Squares of spin sums for a Heisenberg magnet on a graph of six sites and nine bonds

Site i has spin sᵢ and spin vector Sᵢ (ħ = 1). Enclose the lowest eigenvalue E₀ of
  (a) H = 3S₁·S₂ + 2S₁·S₃ + S₂·S₄ + 2S₂·S₅ + 3S₃·S₄ + 3S₃·S₅ + 3S₃·S₆ + 3S₄·S₅ + 3S₅·S₆, with spin 3/2 on sites 1, 2, 4 and 6; 5/2 on sites 3 and 5
  (b) H = S₁·S₂ + S₁·S₃ + S₂·S₄ + S₂·S₅ + S₃·S₄ + S₃·S₅ + S₃·S₆ + S₄·S₅ + S₅·S₆, with spin 3/2 on sites 1, 4, 5 and 6; 5/2 on sites 2 and 3

Bounds are rounded outwards (lower ones down, upper ones up). Percentages come from the rounded numbers as printed, and those for product states are rounded up.

(a) Each Sᵢ² is a number, so any diagonal may be added to the matrix of couplings. The diagonal (6, 6, 5, 6, 4, 5) makes it positive semidefinite:
  2H + 6S₁² + 6S₂² + 5S₃² + 6S₄² + 4S₅² + 5S₆² = (1/5)(3S₃ + 3S₅ + 5S₆)² + (1/6)(6S₁ + 3S₂ + 2S₃)² + (1/6)(S₂ + 3S₃ + 6S₄ + 3S₅)² + (1/70)(15S₂ − 3S₃ + 7S₅)² + (1/399)(−18S₂ + 19S₃)² + (35/114)S₂².
So E₀ ≥ −[6·(15/4) + 6·(15/4) + 5·(35/4) + 6·(15/4) + 4·(35/4) + 5·(15/4)]/2 = −165/2 = −82.5. Not every square can vanish:
  (3S₃ + 3S₅ + 5S₆)² ≥ 51/4. With A = S₃ + S₅ and B = S₆ it equals 15(A + B)² − 6A² + 10B², which is least when A + B, A and B have the spins 1/2, 2 and 3/2.
  (−18S₂ + 19S₃)² ≥ 7235/4. With A = S₂ and B = S₃ it equals −342(A + B)² + 666A² + 703B², which is least when the spins are 4, 3/2 and 5/2.
  S₂² ≥ 15/4, as its spin is at least 3/2.
This adds [(1/5)·(51/4) + (1/399)·(7235/4) + (35/114)·(15/4)]/2, and E₀ ≥ −78.3828.

For an upper bound, take coherent spins in a plane, with sites 1 to 6 at 0°, 210°, 180°, 300°, 60°, 300°. Each bond gives its coupling times sᵢsⱼ times a cosine. Leaving out any zeros, ⟨H⟩ = (27/4)·(−√3/2) + (15/2)·(−1) + (15/2)·(−√3/2) + (45/4)·(−1/2) + (75/4)·(−1/2) + (45/4)·(−1/2) + (45/4)·(−1/2) + (45/4)·(−1/2) = −315/8 − 57√3/8 ≤ −51.7158. For classical vectors of lengths sᵢ the same identity gives H ≥ −54, so no product state is more than 4.5% deeper.

To do better, take the state with
  S₁ + S₄ (spin 3) and S₂ + S₃ (spin 4) coupled to spin 1 down, with scalar product −15 and ⟨S₁ᶻ⟩ = ⟨S₄ᶻ⟩ = 3/4, ⟨S₂ᶻ⟩ = −15/16, ⟨S₃ᶻ⟩ = −25/16
  S₅ and S₆ coupled to spin 1 up, with scalar product −21/4 and ⟨S₅ᶻ⟩ = 7/4, ⟨S₆ᶻ⟩ = −3/4
In a group of sites at its largest spin p, Sᵢ acts as sᵢ/p times the group's spin, and an inner bond gives sᵢsⱼ. The moments follow from a rule: if spins p and q are coupled to total spin S with Sᶻ = S, the first has the mean z component [S(S+1) + p(p+1) − q(q+1)]/(2S + 2). A bond between separate factors of the state gives ⟨Sᵢᶻ⟩⟨Sⱼᶻ⟩. This gives ⟨H⟩ = 3·(−45/16) + 2·(−75/16) − 45/16 + 2·(−15/16)·(7/4) + 3·(−75/16) + 3·(−25/16)·(7/4) + 3·(−25/16)·(−3/4) + 3·(3/4)·(7/4) + 3·(−21/4) = −1743/32 ≤ −54.4687.

Hence −78.3828 ≤ E₀ ≤ −54.4687, a gap of 44% of the trial energy's depth below the spectrum's mean (at 0). Numerically (uncertified) E₀ ≈ −66.0083, so the lower bound has 52% of the slack.

(b) The diagonal (3, 2, 2, 3, 2, 1) makes the couplings positive semidefinite:
  2H + 3S₁² + 2S₂² + 2S₃² + 3S₄² + 2S₅² + S₆² = (S₃ + S₅ + S₆)² + (S₁ + S₃ + S₄)² + (S₂ + S₄ + S₅)² + (S₁ + S₂)² + (S₁ − S₄)².
So E₀ ≥ −[3·(15/4) + 2·(35/4) + 2·(35/4) + 3·(15/4) + 2·(15/4) + 15/4]/2 = −275/8 = −34.375. Also
  (S₃ + S₅ + S₆)² ≥ 3/4, as its spin is at least 1/2.
  (S₁ + S₃ + S₄)² ≥ 3/4, as its spin is at least 1/2.
  (S₂ + S₄ + S₅)² ≥ 3/4, as its spin is at least 1/2.
  (S₁ + S₂)² ≥ 2, as its spin is at least 1.
  (S₁ − S₄)² ≥ 3. With A = S₁ and B = S₄ it equals −(A + B)² + 2A² + 2B², which is least when the spins are 3, 3/2 and 3/2.
This adds [3/4 + 3/4 + 3/4 + 2 + 3]/2, and E₀ ≥ −123/4 = −30.75.

For an upper bound, take coherent spins in a plane, with sites 1 to 6 at 0°, 180°, 180°, 0°, 0°, 0°. Then ⟨H⟩ = (15/4)·(−1) + (15/4)·(−1) + (15/4)·(−1) + (15/4)·(−1) + (15/4)·(−1) + (15/4)·(−1) + (15/4)·(−1) + 9/4 + 9/4 = −87/4 = −21.75. For classical vectors the same identity gives H ≥ −181/8, so no product state is more than 4.1% deeper.

To do better, take the state with
  S₁ + S₄ + S₅ + S₆ (spin 6) and S₂ + S₃ (spin 5) coupled to spin 1 up, with scalar product −35 and ⟨S₁ᶻ⟩ = ⟨S₄ᶻ⟩ = ⟨S₅ᶻ⟩ = ⟨S₆ᶻ⟩ = 7/8, ⟨S₂ᶻ⟩ = ⟨S₃ᶻ⟩ = −5/4
This gives ⟨H⟩ = −35/8 − 35/8 − 35/8 − 35/8 − 35/8 − 35/8 − 35/8 + 9/4 + 9/4 = −209/8 = −26.125.

Hence −30.75 ≤ E₀ ≤ −26.125, a gap of 18% of the trial energy's depth below the spectrum's mean (at 0). Numerically E₀ ≈ −26.7696, so the lower bound has 86% of the slack.